Randomly frozen atoms in a harmonic honeycomb lattice: the zero-point energy

Atoms of mass 1 (A) and 1/2 (B) on an infinite honeycomb lattice with alternating A and B atoms move in two dimensions. A spring along the unit vector d costs ½K(d·(x_i − x_j))², with K = 2 to first neighbours (3/2 springs per atom) and K = 1 to second neighbours (3 springs per atom). Independently, with probability 1/2, each B atom is frozen in place.
Bound the quantum ground-state energy per atom, e, with ħ = 1.

Bounds and ranges are rounded outwards (lower ends down, upper ends up). Gaps come from the printed bounds.

Let ξ = 1 or 0 be the factor on a B atom's inverse mass, so that ξ_k = ⟨ξᵏ⟩ = 1/2 for every k ≥ 1. With D the force-constant matrix in mass-weighted coordinates, e = ½ tr √D per atom. This is 2.822 to 2.823 if every ξ = 1. It is jointly concave in the ξ's and, as a trace norm, jointly convex in their square roots. By Jensen's inequality, the uniform crystal with ξ = 1/2 gives e ≤ 2.336, and that with ξ = 1/4 = ⟨√ξ⟩² gives e ≥ 1.995.

At most μ₀ = 3/2 modes per atom can have ω > 0. The moments μ_k = tr Dᵏ per atom are sums over closed walks on the atoms. Staying has the matrix weight Σ K ddᵀ/m, and stepping along a spring −K ddᵀ/m. Using one B atom j times brings a factor ξ_j:
μ₁ = 6 + 12ξ₁ = 12
μ₂ = 39 + 24ξ₁ + 144ξ₂ + 12ξ₁² = 126
μ₃ = 1083/4 + 189ξ₁ + 432ξ₂ − 54ξ₁² + 1728ξ₃ + 432ξ₁ξ₂ + 6ξ₁³ = 3081/2
μ₄ = 7911/4 + 1422ξ₁ + 3312ξ₂ − 120ξ₁² + 6912ξ₃ − 1152ξ₁ξ₂ − 72ξ₁³ + 20736ξ₄ + 6912ξ₁ξ₃ + 3504ξ₂² + 480ξ₁²ξ₂ + 12ξ₁⁴ = 41013/2

Now 2e sums ω over the modes, and μ_k sums ω²ᵏ. By Hölder's inequality, e ≤ ½√(μ₀μ₁) ≤ 2.1214 and e ≥ ½√(μ₁³/μ₂) ≥ 1.8516. Polynomials that are nonnegative for ω ≥ 0 and have no odd power beyond ω, summed over the modes, do better:
(ω − 2)²(ω − 4)²(ω² + 12ω + 44) = ω⁶ − 48ω⁴ + 1200ω² − 3456ω + 2816 ≥ 0, so 6912e ≤ 2816μ₀ + 1200μ₁ − 48μ₂ + μ₃, or e ≤ 2.0424.
ω(ω − 3)²(ω − 4)²(61ω³ + 854ω² + 4309ω + 8232) = 61ω⁸ − 3194ω⁶ + 64621ω⁴ − 762480ω² + 1185408ω ≥ 0, so 2370816e ≥ 762480μ₁ − 64621μ₂ + 3194μ₃ − 61μ₄, or e ≥ 1.9727.

Such polynomials with n double roots need the moments up to μ_2n, and the best roots are Gauss nodes. The moments are exact, from an expansion in the fluctuations of ξ with the listed number of terms.
n | μ_2n/μ_(2n−1) | terms | e ≥ | e ≤ | gap/upper bound | seconds from n − 1 to n
2 | 13.3 | 1737 | 1.996 | 2.040 | 2.2% | 0.005
3 | 14.5 | 12594 | 2.0202 | 2.0323 | 0.60% | 0.02
4 | 15.0 | 84162 | 2.0272 | 2.0310 | 0.19% | 0.2
5 | 15.4 | 537207 | 2.02925 | 2.03061 | 0.067% | 1
6 | 15.7 | 3331797 | 2.03004 | 2.03053 | 0.024% | 9
In all, 2.03004 ≤ e ≤ 2.03053.

At other probabilities, with n = 5:
probability | μ₁ | μ₂ | e ≥ | e ≤
0.1 | 16.8 | 199.92 | 2.6615 | 2.6684
0.25 | 15 | 171.75 | 2.4274 | 2.4314
0.75 | 9 | 81.75 | 1.62351 | 1.62382
0.9 | 7.2 | 55.92 | 1.377060 | 1.377128